Stability against breakup of charges (+3, −1, −2, −1) of masses (10, 5, 1.5, 1)

Four point charges move in continuous three-dimensional space, with H = Σ pᵢ²/2mᵢ + Σᵢ<ⱼ qᵢqⱼ/rᵢⱼ and ħ = 1. Particles 1 to 4 have charges +3, −1, −2, −1 and masses 10, 5, 1.5, 1. E is the bottom of the spectrum, at zero total momentum. Labels such as 12 name groups of particles. Is there a bound state, and by how much?

All bounds are rounded outwards (lower ones down, upper ones up). Percentages come from the printed numbers and, except the first trial function's, are rounded down.

By the HVZ theorem the continuum starts at the lowest breakup into two fragments. A trial energy proves binding only against lower bounds on those. A fragment with no attraction counts as 0, and a pair with attraction −g/r and ν = 1/mᵢ + 1/mⱼ has −g²/(2ν). Triples are bounded below by a verified local energy (Barta) or by their pairs. Upper bounds come from Gaussians or from their own breakups. Rounded outwards:
12: g = 3, ν = 0.3, energy −15
13: g = 6, ν = 23/30, energy [−23.47827, −23.47826]
14: g = 3, ν = 1.1, energy [−4.09091, −4.09090]
123: [−28.72288, −28.65549], at least 22% below its pair 13
124: [−16.97072, −16.94085], at least 12% below its pair 12
134: [−24.04960, −23.99760], at least 2.2% below its pair 13

The breakups are:
fragments | their charges | energy
123 + 4 | 0, −1 | [−28.72288, −28.65549]
134 + 2 | 0, −1 | [−24.04960, −23.99760]
13 + 24 | +1, −2 | [−23.47827, −23.47826]
124 + 3 | +1, −2 | [−16.97072, −16.94085]
12 + 34 | +2, −3 | −15
14 + 23 | +2, −3 | [−4.09091, −4.09090]
234 + 1 | −4, +3 | 0
The lowest is 123 + 4.

A first trial function is exp(−Σ aᵢⱼrᵢⱼ²), with a₁₂ = 20, a₁₃ = 12, a₁₄ = 0.014 and the rest zero. Its kinetic energy is (3/2)Σaν ≈ (3/2)(20 × 0.3 + 12 × 23/30 + 0.014 × 1.1) ≈ 22.82. Each ⟨1/r⟩ is √(8/(πΩ)), where Ω is the pair's resistance in a network of conductances aᵢⱼ: Ω₁₂ = 0.05000, Ω₁₃ = 0.08333, Ω₁₄ = 71.43, Ω₂₃ = 0.1333, Ω₂₄ = 71.48, Ω₃₄ = 71.51. The potential energy is −3 × 7.136 − 6 × 5.528 − 3 × 0.1888 + 2 × 4.371 + 0.1887 + 2 × 0.1887 ≈ −45.83. The total, about −23.01, is 20% short of −28.72288.

Sums of such Gaussians, with every aᵢⱼ locally optimized as a random search adds terms, under a growing cap on their widths, give in ball arithmetic the upper bounds U. Margins are relative, and rounded down.
Gaussians | U | margin below −28.72288 | below −28.65549 (no proof) | seconds
1 | −23.023 | −19.9% | −19.7% | 0.06
3 | −27.352 | −4.78% | −4.55% | 0.2
8 | −28.458 | −0.923% | −0.690% | 0.6
20 | −28.64349 | −0.277% | −0.0419% | 1.1
60 | −28.65525 | −0.236% | −8.38×10⁻⁴% | 2.3
200 | −28.65566 | −0.235% | 5.93×10⁻⁴% | 8.8

The best U is 1.7×10⁻⁴ below the fragments' own upper bound, but two upper bounds prove nothing. Binding stays unproved until 123 + 4 can be shown to lie above −28.65566. A separate splitting of H into triples gives E ≥ −28.825, so the binding energy is at most 0.170.

In the last trial state (⟨1/r⟩ is rounded so as to raise the energy, and ⟨r⟩ is uncertified):
pairs | qᵢqⱼ | ⟨1/r⟩ | ⟨r⟩ | ⟨r⟩ of the pair alone
12 | −3 | 8.3605 | 0.190 | 0.150
13 | −6 | 6.8292 | 0.226 | 0.192
14 | −3 | 0.022142 | 54.0 | 0.550
23 | +2 | 4.3727 | 0.307 | –
24 | +1 | 0.022143 | 54.0 | –
34 | +2 | 0.022143 | 54.0 | –